The local spin of S in HGaS from density matrices under an energy cap

HGaS is linear, in the order H–Ga–S along z. It has Ga–H = 1.54 Å and Ga–S = 2.02 Å. Ĥ is the Coulomb Hamiltonian of 10 electrons (38 more are frozen) in 9 orbitals: 10σ² 11σ² 12σ² 5π⁴ of Hartree–Fock (RHF) in cc-pVDZ, and the 4 virtual combinations closest to the STO-3G space. Its rounded integrals define a finite-basis problem, not the continuum one. Energies are in mEh, with totals counted from E(RHF) = −2321.348 Eh. The Fock levels are 10σ −876 (77% on S), 11σ −582 (52% on Ga), 12σ −428 (61% on S), 5π −345 (82% on S), 6π 143 (82% on Ga), 13σ 184 (43% on Ga) and 14σ 669 (56% on Ga). Percentages are uncertified weights of orbitals on atoms and, below, of vectors in excitations i → a of the RHF determinant (only the largest are listed).

ψ is the lowest of 1436 ¹A₁ states (in C₂v), and A is the local spin of S, S² of the electrons in its valence atomic orbitals. Operators are projected on these states. Atomic orbitals are the valence STO-3G functions, projected on the active orbitals and Löwdin-orthogonalized. Enclose ⟨A⟩ in ψ by semidefinite programs over the 570 elements of the one- and two-electron density matrices, given the electron number N, the spin S and an upper bound U on the energy. Bounds are rounded outwards. Widths are taken from the printed bounds; other table entries, intermediate steps and diagnostics use unrounded values.

On the ¹A₁ states, verified factorizations give A₋ = 0 ≤ A ≤ A₊ = 6. Every state has ⟨O†O⟩ ≥ 0 for O ~ aa (D), a†a† (Q) and a†a (G), and ⟨O†O + OO†⟩ ≥ 0 for aaa (T1) and a†aa (T2). For O ~ a†a that keep its spin and spatial symmetry, the eigenstate ψ also obeys 12 Brillouin equations ⟨[Ĥ, O]⟩ = 0 (B) and, being the lowest, stability, ⟨[O†, [Ĥ, O]]⟩ ≥ 0 (St). So ⟨A⟩ lies between the extremes of A over all density matrices that pass these tests and have ⟨Ĥ⟩ ≤ U; no gap is needed. With U = −63.09, from full CI, verified dual solutions give these intervals, whose widths are in units of 0.245, the distance from RHF's 0.825 to the uncertified true 1.070:
conditions | largest block | seconds | energy ≥ | ⟨A⟩ | width
D and occupations ≤ 2 | 21 | 0.27 | −3795 | [−7.51, 10.84] | 75
DQ | 21 | 0.33 | −421 | [−0.22, 3.33] | 14
DQG | 33 | 0.66 | −75 | [0.81, 1.42] | 2.5
DQG + B | 33 | 0.68 | −75 | [0.84, 1.38] | 2.2
DQG + T1 + T2 | 245 | 22 | −63.56 | [1.01, 1.14] | 0.53
DQG + T1 + T2 + B | 245 | 22 | −63.56 | [1.02, 1.13] | 0.45

B removes 11% of the DQG width. It cannot raise the energy bound, since the relaxed set is closed under orbital rotations. T1 and T2 take the distance from that bound to U from 11.91 to 0.47, for which a square-root law predicts a width of 0.61×√(0.47/11.91) ≈ 0.12; it is 0.13. Keeping occupations between 0 and 2, DQG + B gives [0.80, 1.43] without D, [0.75, 1.59] without Q and [−0.20, 3.22] without G.

On states of this N and S, with the squares O†O sorted by O's spin, the DQG certificates read, with rounded multipliers, A − 0.81 ⪰ 0.0116(U − Ĥ) + squares, whose mean in ψ includes 44% from singlet G, 35% from triplet G and 9.9% from singlet Q; and 1.42 − A ⪰ 0.0140(U − Ĥ) + squares, whose mean in ψ includes 53% from singlet G, 24% from triplet G and 15% from singlet Q. DQG's extreme one-electron density matrices (uncertified) differ most in:
element | at the minimum | in ψ | at the maximum
5π–6π | 0.019 | −0.065 | −0.146
12σ–13σ | −0.033 | 0.022 | 0.053
6π (one orbital) | 0.036 | 0.041 | 0.096
5π (one orbital) | 1.968 | 1.963 | 1.909
The minimum has |⟨[Ĥ, O]⟩| = 58 for the rotation of 5π into 6π, and a violated doublet T2 condition, led by a†(11σ) a(11σ) a(13σ). The maximum has |⟨[Ĥ, O]⟩| = 72 for the rotation of 5π into 6π, and a violated doublet T2 condition, led by a†(11σ) a(11σ) a(13σ).

Looser caps give these intervals, beside the extremes over genuine states under the same cap:
cap U | all ¹A₁ states (uncertified) | DQG | DQG + B | DQG + B + St
none | – | [A₋, A₊] | [A₋, A₊] | [A₋, A₊]
0 (RHF) | [0.52, 1.82] | [0.47, 1.97] | [0.51, 1.85] | [0.51, 1.85]
−58.0 (CISD) | [0.89, 1.26] | [0.76, 1.49] | [0.79, 1.44] | [0.79, 1.44]
−63.09 (full CI) | [1.063, 1.076] | [0.81, 1.42] | [0.84, 1.38] | [0.84, 1.38]

The RHF value, 0.825, is first excluded by DQG + B, and DQG + T1 + T2 + B proves that correlation in this space raises ⟨A⟩ by 0.19 to 0.31.